Handy–Bessis bounds for the double well x⁴ − 0.1x²

A particle on the whole line has H = p² + V, with V = x⁴ − 0.1x² and ħ = 2m = 1. V has local minima of −0.00250 at x ≈ ±0.224; a local maximum of 0 at x = 0. Bound the lowest level, E₀.

Bounds, including derived ones, are rounded outwards (lower ones down, upper ones up). Widths come from the printed numbers.

The lowest state has no node, so μₜ = ∫xᵗψ dx are the moments of a positive measure. For a test function h, (H − E)h = R with
  R = −h″ + (x⁴ − 0.1x² − E)h.
At E = E₀, ∫Rψ dx = 0. Taking h = xᵗ for even t gives
  μₜ₊₄ − 0.1μₜ₊₂ − Eμₜ − t(t − 1)μₜ₋₂ = 0
With μ₀ = 1, in terms of E and μ₂,
  μ₄ = E + 0.1μ₂
  μ₆ = 2 + 0.1E + 0.01μ₂ + Eμ₂
  μ₈ = 0.2 + 0.01E + E² + 12.001μ₂ + 0.2Eμ₂
  μ₁₀ = (200 + 320010E + 2000E² + 42001μ₂ + 300Eμ₂ + 10000E²μ₂)/10000
  μ₁₂ = (11200200 + 900010E + 3000E² + 100000E³ + 98001μ₂ + 6800400Eμ₂ + 30000E²μ₂)/100000

Their Hankel matrix must be positive. For instance,
  μ₄ − μ₂² = E + 0.1μ₂ − μ₂² ≥ 0
  μ₂μ₆ − μ₄² = −E² + 2μ₂ − 0.1Eμ₂ + Eμ₂² ≥ 0
Where that fails, some h has R > 0, which the integral above forbids at E₀. At E = 0.8,
  h = x⁴ − 7x² + 15.4
  h″ = 12x² − 14
  R = x⁸ − 7.1x⁶ + 15.3x⁴ − 7.94x² + 1.68
R is positive, with minimum 0.48 at x ≈ ±0.575. As h > 0 too, the local energy E + R/h exceeds E, and E₀ > 0.8 (Barta).
At E = 1.2,
  h = x⁶ − 15x⁴ + 80x² − 135
  h″ = 30x⁴ − 180x² + 160
  R = x¹⁰ − 15.1x⁸ + 80.3x⁶ − 155x⁴ + 97.5x² + 2
R is positive, with minimum 1.6 at x ≈ ±1.25. Here h changes sign at x ≈ ±1.79. Kept only where h < 0, so that hR < 0, the test function is a trial state of energy below E, so E₀ < 1.2.
The table has the best bounds found as more moments are used, each with an exactly checked h. Diagonalization guides the search for E. The interval's width is relative to the first excitation energy, E₁ − E₀ ≈ 2.69.

moments up to | largest parity block | E₀ | width | seconds
x⁴ | 2 | ≥ −0.1 | — | 0.02
x⁶ | 2 | ≥ −0.1 | — | 0.03
x⁸ | 3 | ≥ 0.86 | — | 0.04
x¹⁰ | 3 | [0.86, 1.16] | 0.11 | 0.04
x¹² | 4 | [0.88, 1.12] | 0.089 | 0.04
x¹⁴ | 4 | [0.992, 1.12] | 0.048 | 0.04
x¹⁶ | 5 | [0.992, 1.030] | 0.014 | 0.04
x²⁰ | 6 | [1.0223, 1.0258] | 0.0013 | 0.06
x²⁴ | 7 | [1.02366, 1.0245] | 3.1×10⁻⁴ | 0.07
x²⁸ | 8 | [1.023790, 1.023829] | 1.4×10⁻⁵ | 0.09
x³² | 9 | [1.023800, 1.0238122] | 4.5×10⁻⁶ | 0.1
x⁴⁰ | 11 | [1.02380939, 1.02380957] | 6.7×10⁻⁸ | 0.1

Any positive factor may multiply both the measure and the test function, which changes the recursion. With moments up to x¹⁰, and factors scaled to the diagonalized state's size:

factor | E₀ | width
exp(−0.3x²) | [0.95, 1.25] | 0.11
exp(−0.7x²) | [0.988, 1.047] | 0.022
exp(−2x²) | [−11.7, 1.40] | 4.9

With the factor exp(−0.7x²),
  R = −h″ + 2.8xh′ + (x⁴ − 2.06x² + 1.4 − E)h
  μₜ₊₄ − 2.06μₜ₊₂ + [1.4(2t + 1) − E]μₜ − t(t − 1)μₜ₋₂ = 0
At E = 0.97,
  h = x⁶ − 13x⁴ + 30x² + 144
  h′ = 6x⁵ − 52x³ + 60x
  h″ = 30x⁴ − 156x² + 60
  R = x¹⁰ − 15.06x⁸ + 74.01x⁶ − 98.99x⁴ + 40.26x² + 1.92
R is positive, with minimum 1.9 at x = 0. Also h > 0, so E₀ > 0.97.
At E = 1.06,
  h = x⁴ − 1.9x² − 10.6
  h′ = 4x³ − 3.8x
  h″ = 12x² − 3.8
  R = x⁸ − 3.96x⁶ + 4.854x⁴ − 1.45x² + 0.196
R is positive, with minimum 0.070 at x ≈ ±0.437. Here h changes sign at x ≈ ±2.08, so E₀ < 1.06.

moments up to | E₀ with this factor | width | seconds
x⁴ | ≥ 0.3 | — | 0.02
x⁶ | [0.79, 1.8] | 0.38 | 0.04
x⁸ | [0.79, 1.047] | 0.096 | 0.04
x¹⁰ | [0.988, 1.047] | 0.022 | 0.03
x¹² | [1.0190, 1.047] | 0.010 | 0.05
x¹⁴ | [1.0190, 1.0245] | 0.0020 | 0.05
x¹⁶ | [1.0228, 1.02429] | 5.5×10⁻⁴ | 0.05
x²⁰ | [1.02373, 1.023826] | 3.6×10⁻⁵ | 0.06
x²⁴ | [1.0238082, 1.023819] | 4.0×10⁻⁶ | 0.05
x²⁸ | [1.02380906, 1.02380961] | 2.0×10⁻⁷ | 0.07

Together, these bounds put E₀ in [1.02380939, 1.02380957].

Perturbation theory about the oscillator 1.96x², whose lowest state is exp(−0.7x²), multiplies that state by 1 + h₁ + h₂ + …, with
  h₁ = (346x² − 175x⁴)/1960
  h₂ = (405390x² + 308898x⁴ − 188300x⁶ + 91875x⁸)/23049600
Its partial sums, of the terms as rounded, compare with the best bounds on E₀ as follows.

order | energy term | sum | (sum − nearer bound)/(E₁ − E₀)
0 and 1 | 513/490 ≈ 1.0469 | 1.0469 | 0.0086
2 | ≈ −0.0352 | 1.0117 | −0.0045
3 | ≈ 0.0324 | 1.0441 | 0.0075
4 | ≈ −0.0645 | 0.9796 | −0.016
5 | ≈ 0.1618 | 1.1414 | 0.044
6 | ≈ −0.4940 | 0.6474 | −0.14

Let E* be the lowest level for odd states. With test functions x exp(−0.7x²) h,
  R = −h″ + (2.8x − 2x⁻¹)h′ + (x⁴ − 2.06x² + 4.2 − E)h
  μₜ₊₄ − 2.06μₜ₊₂ + [1.4(2t + 3) − E]μₜ − t(t + 1)μₜ₋₂ = 0
  μ₄ = −4.2 + E + 2.06μ₂
  μ₆ = (−6630 + 5150E − 13891μ₂ + 2500Eμ₂)/2500
  μ₈ = (7402110 − 1919550E + 125000E² − 2896273μ₂ + 515000Eμ₂)/125000
At E = 3.65,
  h = x⁶ − 10x⁴ + 10x² + 112
  h′ = 6x⁵ − 40x³ + 20x
  h″ = 30x⁴ − 120x² + 20
  R = x¹⁰ − 12.06x⁸ + 47.95x⁶ − 68.1x⁴ + 30.78x² + 1.6
R is positive, with minimum 0.78 at x ≈ ±1.08. Also h > 0, so E* > 3.65.
At E = 3.77,
  h = x⁸ − 30x⁶ + 300x⁴ − 260x² − 3100
  h′ = 8x⁷ − 180x⁵ + 1200x³ − 520x
  h″ = 56x⁶ − 900x⁴ + 3600x² − 520
  R = x¹² − 32.06x¹⁰ + 384.63x⁸ − 1466.9x⁶ + 2184.6x⁴ − 1181.8x² + 227
R is positive, with minimum 19 at x ≈ ±0.656. Here h changes sign at x ≈ ±2.24, so E* < 3.77.
Moments up to x²⁸ put E* in [3.70893163, 3.7089331], and E* − E₀ in [2.68512206, 2.68512371].